Exactly solvable pieces for the spin-1/2 Heisenberg model on the simplex-decorated NbO net, J = (−1/2, 1/4, 1)

Spins 1/2 sit on the infinite NbO net with every site replaced by a fully connected group of sites, one for each of its bonds. Its 3D cell has twelve sites (A1 to A12), and A7(−1,−1,0) is A7 shifted by (−1,−1,0) cells. Each cell's 24 bonds form three symmetry classes:
class 1, J₁ = −1/2: A1–A3, A1–A4, A2–A3, A2–A4, A5–A6, A5–A8, A6–A7, A7–A8, A9–A10, A9–A12, A10–A11, A11–A12 (making squares)
class 2, J₂ = 1/4: A1–A2, A3–A4, A5–A7, A6–A8, A9–A11, A10–A12 (making dimers)
class 3, J₃ = 1: A1–A7(−1,−1,0), A2–A5, A3–A9, A4–A11(−1,0,−1), A6–A10(0,1,0), A8–A12(0,0,−1) (making dimers)
H = Σ J Sᵢ·Sⱼ counts each bond once, with ħ = 1. Bound the ground-state energy per site, e.

Decimal bounds are rounded outwards (lower ones down, upper ones up). Gaps and percentages come from the printed numbers.

Let cₖ be the mean of ⟨S·S⟩ over class k. The classes have 1, 1/2 and 1/2 bonds per site, so e = −(1/2)c₁ + (1/8)c₂ + (1/2)c₃. An operator inequality on a small piece, averaged over its symmetry copies, constrains c₁, c₂ and c₃ in any state. Minimizing e under such constraints gives a lower bound. A piece's sites are numbered as listed, and a sum of spins shares its letter with its quantum number.

Single bonds allow −3/4 ≤ c₁, c₂, c₃ ≤ 1/4, so e ≥ −19/32, with the optimum c = (1/4, −3/4, −3/4).

Stars.
(a) On the two-arm star {A1, A2, A7(−1,−1,0)}, K = S₂+S₃ and T = S₁+K give S₁·K = (1/2)T(T+1) − (1/2)K(K+1) − 3/8, with minimum −1 at (K, T) = (1, 1/2) (next 0 at (0, 1/2), then 1/2 at (1, 3/2)). Its bonds 1–2 (class 2) and 1–3 (class 3) give c₂ + c₃ ≥ −1, which the last optimum's −3/2 violates.
By c₁ ≤ 1/4, c₃ ≥ −3/4 and (a), e = (1/2)(−c₁) + (3/8)c₃ + (1/8)(c₂ + c₃) ≥ −1/8 − 9/32 − 1/8 = −17/32, now at c = (1/4, −1/4, −3/4).

Simplices gain nothing, as c = (1/4, −1/4, −3/4) still satisfies the one inequality kept for these pieces: 2c₁ + c₂ ≥ −3/4, from equal weights on the triangle {A1, A2, A4}.

Complete multipartite pieces gain nothing, as c = (1/4, −1/4, −3/4) still satisfies both inequalities kept for these pieces: 4c₁ ≥ −2, from equal weights on the square {A1, A2, A3, A4} (opposite corners first); and 2c₁ + 2c₂ ≥ −2, from equal weights on the square {A1, A3, A2, A4} (opposite corners first).

Pieces with weighted inner bonds.
(b) On the triangle {A1, A3, A4}, K = S₂+S₃ and T = S₁+K give −2S₁·K + S₂·S₃ = −T(T+1) + (3/2)K(K+1), with minimum −3/4 at (K, T) = (0, 1/2) and (1, 3/2) (next 9/4 at (1, 1/2)). Its bonds 1–2, 1–3 (class 1) and 2–3 (class 2), counted with their weights, give −4c₁ + c₂ ≥ −3/4, which the last optimum's −5/4 violates.
By c₃ ≥ −3/4 and (b), e = (1/2)c₃ + (1/8)(−4c₁ + c₂) ≥ −3/8 − 3/32 = −15/32, now at c = (1/8, −1/4, −3/4).

Trial states give upper bounds.
Put A5, A6, A7, A8, A9, A10, A11 and A12 down and A1, A2, A3 and A4 up, reversing with each step along the first, second or third axis. Then 0 of 12, 0 of 6 and 6 of 6 bonds are antiparallel, so c = (1/4, 1/4, −1/4) and e ≤ −7/32 = −0.21875.
Or isolate the bonds {A1, A7(−1,−1,0)}, {A2, A5}, {A3, A9}, {A4, A11(−1,0,−1)}, {A6, A10(0,1,0)} and {A8, A12(0,0,−1)}, repeated in every cell. Rotation-averaged ground states make all other bonds vanish. So e ≤ (−6 × 3/4)/12 = −3/8 = −0.375.

Each row keeps the pieces above it, except in the last column. Gaps run from the exact fractions above to the −3/8 of the product of pieces, relative to its magnitude.
pieces added | inequalities kept for these pieces (the strongest for each left side) | e ≥ | gap | e ≥ from these and single bonds
single bonds | 6 | −0.5938 | 58% | −0.5938
stars | 8 | −0.5313 | 42% | −0.5313
simplices | 1 | −0.5313 | 42% | −0.5938
complete multipartite pieces | 2 | −0.5313 | 42% | −0.5938
pieces with weighted inner bonds | 22 | −0.4688 | 25% | −0.4688
Of the inequalities kept in all rows together, 28 aren't printed above, as no bound in the table needs them.

So −0.4688 ≤ e ≤ −0.3750. The product of pieces, with c = (0, 0, −3/4), leaves slack 0 in c₃ ≥ −3/4 and 3/4 in (b). Multiplied by 1/2 and 1/8, that is 0% and 100% of the gap of 3/32. With e ≤ −3/8, single bonds and the lettered inequalities force c₁ ≥ −0.063; c₂ ≥ −0.438; c₃ ≤ −0.562. Separable pairs have c₃ ≥ −1/4, so there are entangled bonds in class 3.

Varying J₂ alone needs no new inequality. The bound is then a broken line:
J₂ | optimal c | e ≥
0 to 1/4 | (1/4, 1/4, −3/4) | −1/2 + (1/8)J₂
1/4 to 5/4 | (1/8, −1/4, −3/4) | −7/16 − (1/8)J₂
5/4 to 2 | (0, −3/4, −1/4) | −1/8 − (3/8)J₂